Certified correlations of the spin-(½, ½, 3/2) Heisenberg ladder with decorated rungs

Each cell n ∈ ℤ has spins aₙ, bₙ and cₙ of lengths ½, ½ and 3/2 (ħ = 1), and

H = Σₙ [aₙ·aₙ₊₁ + cₙ·cₙ₊₁ + 1.5 (aₙ·bₙ + bₙ·cₙ)].

Bound the mean of O = bₙ·cₙ, averaged over n, in every ground state, and then other correlations.

Bounds, including those on probabilities, are rounded outwards (lower ones down, upper ones up). Widths and probabilities come from the printed bounds.

The spectrum of O runs from −1.25 to 0.75. A matrix-product state of bond dimension χ = 48 has energy at most U = −5.0618 per cell. A ground state of H is a trial state for H + tΣₙO, so if that operator's energy is at least L(t), then t⟨O⟩ ≥ L(t) − U.

For t = −2, that operator is the sum of the translates of

K = a₂·a₃ + c₁·c₂ + 1.5 a₂·b₂ − 0.5 b₂·c₂.

The lowest sectors of K begin at −5.1383 for total spin ½, −4.182 for 3/2 and −2.424 for 5/2. So ⟨O⟩ ≤ (−5.139 + 5.0618)/(−2) ≤ 0.039.

Averaged over translations, any state's density matrix on the consecutive sites a₁, b₁, c₁, a₂, b₂, c₂, a₃, b₃, c₃ (written a₁…c₃) has equal marginals on its first and last six spins. Minimizing the energy over all such matrices, at round values of t picked with hindsight from the optimization below, gives:

t | L(t) | ⟨O⟩
−2 | −4.332 | ≤ −0.364
−1 | −4.370 | ≤ −0.691
−0.5 | −4.757 | ≤ −0.609
2 | −7.505 | ≥ −1.222
5 | −11.152 | ≥ −1.219
10 | −17.346 | ≥ −1.229

With t optimized for each side, and shown rounded, the interval closes as follows. Each row rests on separate certificates, which are not printed. At infinite t, H drops out, which leaves a bound on O alone, such as an end of its spectrum. Any |t| of 100 or more is also shown as infinite. Widths are fractions of the operator's spectral range.

best cluster tried of each length, by L(0) | L(0) | best t (lower, upper) | ⟨O⟩ | width | time
c₁…a₃ | −6.043 | ∞, −1.4825 | −1.25 to −0.017 | 62% | 0.1 s
a₁…c₂ | −6.043 | ∞, −1.48258 | −1.25 to −0.017 | 62% | 0.2 s
c₁…c₃ | −5.416 | ∞, −1.107 | −1.25 to −0.588 | 33% | 0.4 s
c₁…a₄ | −5.282 | 4.64, −0.963 | −1.229 to −0.678 | 28% | 0.8 s
a₁…c₃ | −5.240 | 3.2, −0.8937 | −1.215 to −0.696 | 26% | 5 s

Without any U, a₁…c₃ allows −1.25 to 0.75; with U = −3.99999 (χ = 1), −1.25 to 0.134; with U = −4.646 (χ = 2), −1.25 to −0.318; with U = −4.934 (χ = 4), −1.241 to −0.565; with U = −5.028 (χ = 8), −1.225 to −0.659.

The same method bounds other means. The last two columns, from the density matrix that gives L(0) and from the trial state, are uncertified.

operator | spectral range | proved on a₁…c₃ | width | at L(0) | trial state
aₙ·aₙ₊₁ | 1 | −0.495 to −0.183 | 31% | −0.390 | −0.352
cₙ·cₙ₊₁ | 6 | −2.931 to −2.463 | 7.8% | −2.765 | −2.608
aₙ·bₙ | 1 | −0.588 to −0.082 | 51% | −0.364 | −0.380
bₙ·cₙ | 2 | −1.215 to −0.696 | 26% | −1.026 | −1.021
cₙ·aₙ₊₁ | 2 | −0.975 to −0.034 | 47% | −0.599 | −0.598
aₙ·cₙ | 2 | 0.070 to 0.75 | 34% | 0.597 | 0.629
bₙ·aₙ₊₁ | 1 | 0.037 to 0.25 | 21% | 0.201 | 0.197
cₙ·bₙ₊₁ | 2 | 0.449 to 0.75 | 15% | 0.670 | 0.632
bₙ·bₙ₊₁ | 1 | −0.359 to −0.033 | 33% | −0.211 | −0.194

These averages over n have consequences. The spins cₙ and cₙ₊₁ are entangled for at least some n, as −2.463 < −2.25, the limit for separable states. The spins bₙ and cₙ add up to 1 with mean probability 72.3 to 98.3%.